The magnetization curve of the spin-1 Heisenberg AB₂ chain with single-ion anisotropy

Each cell n ∈ ℤ has spins aₙ, bₙ and cₙ of length 1 (ħ = 1), and

H = H₀ − h Sᶻ_total, with H₀ = Σₙ [−aₙ·bₙ − aₙ·cₙ − bₙ·aₙ₊₁ − cₙ·aₙ₊₁ + (aᶻₙ)² + (bᶻₙ)² + (cᶻₙ)²].

Bound M, the ground state's Sᶻ per cell, for h ≥ 0.

Bounds on energies, M and h are rounded outwards (lower ones down, upper ones up). Widths come from the printed bounds.

Let e(h) be the ground-state energy per cell. At h = 0.7, the translates of

K = −a₂·b₂ − a₂·c₂ − b₁·a₂ − c₁·a₂ + (aᶻ₂)² + 0.5 (bᶻ₁)² + 0.5 (bᶻ₂)² + 0.5 (cᶻ₁)² + 0.5 (cᶻ₂)² − 0.7 aᶻ₂ − 0.35 bᶻ₁ − 0.35 bᶻ₂ − 0.35 cᶻ₁ − 0.35 cᶻ₂

add up to H. The lowest sectors of K begin at −3.168 for total Sᶻ = 1 (45 states), −3.330 for 2 (30), −3.3612 for 3 (15) and −3.281 for 4 (5). So e(0.7) ≥ −3.362.

Below, L ≤ e comes in the same way from clusters of up to seven spins, with optimized weights. These are separate certificates, which are not printed, and L(0.7) = −3.338 improves on the bound from K. A matrix-product state with ⟨H₀⟩ ≤ ε and magnetization m (both rounded safely) gives e ≤ U = ε − hm, rounded up. Reversing all spins shows that M ≥ 0 for h > 0. A ground state at h is a trial state at h′, so (h′ − h)M ≤ U(h) − L(h′), and the best h′ on each side gives the last column. A cluster certificate proves M = 3 for h > 1.001.

h | ε | m | U | L | proved M
0 | −2.7219 | 0 | −2.7219 | −2.781 | within ±0.49
0.1 | −2.711 | 0.2184 | −2.7328 | −2.783 | 0 to 0.68
0.2 | −2.6774 | 0.4418 | −2.7657 | −2.823 | 0 to 0.94
0.3 | −2.6192 | 0.6745 | −2.8215 | −2.868 | 0.19 to 1.15
0.4 | −2.5328 | 0.9208 | −2.9011 | −2.952 | 0.39 to 1.39
0.5 | −2.414 | 1.1846 | −3.0063 | −3.05 | 0.69 to 1.66
0.6 | −2.2568 | 1.47 | −3.1388 | −3.178 | 0.93 to 1.93
0.7 | −2.0541 | 1.7815 | −3.3011 | −3.338 | 1.25 to 2.21
0.8 | −1.7961 | 2.1251 | −3.4961 | −3.524 | 1.59 to 2.47
0.9 | −1.4677 | 2.5106 | −3.7272 | −3.743 | 2.03 to 2.73
1 | −1 | 2.99999 | −3.99999 | −4.00001 | 2.56 to 3
1.1 | −1 | 3 | −4.3 | −4.3 | 3

The trial magnetization rises at every step of this grid until it saturates.

At h = 0.5, the rows 0.3 and 0.7 give (−2.868 + 3.0063)/0.2 ≤ M ≤ (−3.0063 + 3.338)/0.2. That interval depends on the cluster (a run of sites in the order a₁, b₁, c₁, a₂, …) as follows.

best of up to three clusters of each length, by the sum of both L | L(0.3) | L(0.7) | M(0.5) | width, as a part of saturation | time
a₁…a₂ | −2.957 | −3.39 | 0.24 to 1.92 | 56% | 0.04 s
a₁…b₂ | −2.923 | −3.363 | 0.41 to 1.79 | 46% | 0.2 s
a₁…c₂ | −2.89 | −3.343 | 0.58 to 1.69 | 37% | 0.2 s
first table (up to 7 spins) | −2.868 | −3.338 | 0.69 to 1.66 | 32% | 0.7 s

The rounded table can't prove an exactly flat plateau, but it limits how wide one can be. A state of magnetization M has ⟨H₀⟩ ≥ L + hM for every row of the first table. To be a ground state it must lie at or below every trial energy, which is possible only between the fields listed here for chosen values of M.

M | ⟨H₀⟩ ≥ | lowest h | highest h
0 | −2.781 | 0 | (−2.6774 + 2.781)/0.4418 ≤ 0.24
1 | −2.55 | (−2.55 + 2.6774)/(1 − 0.4418) ≥ 0.22 | (−2.2568 + 2.55)/(1.47 − 1) ≤ 0.63
2 | −1.924 | (−1.924 + 2.2568)/(2 − 1.47) ≥ 0.62 | (−1.4677 + 1.924)/(2.5106 − 2) ≤ 0.90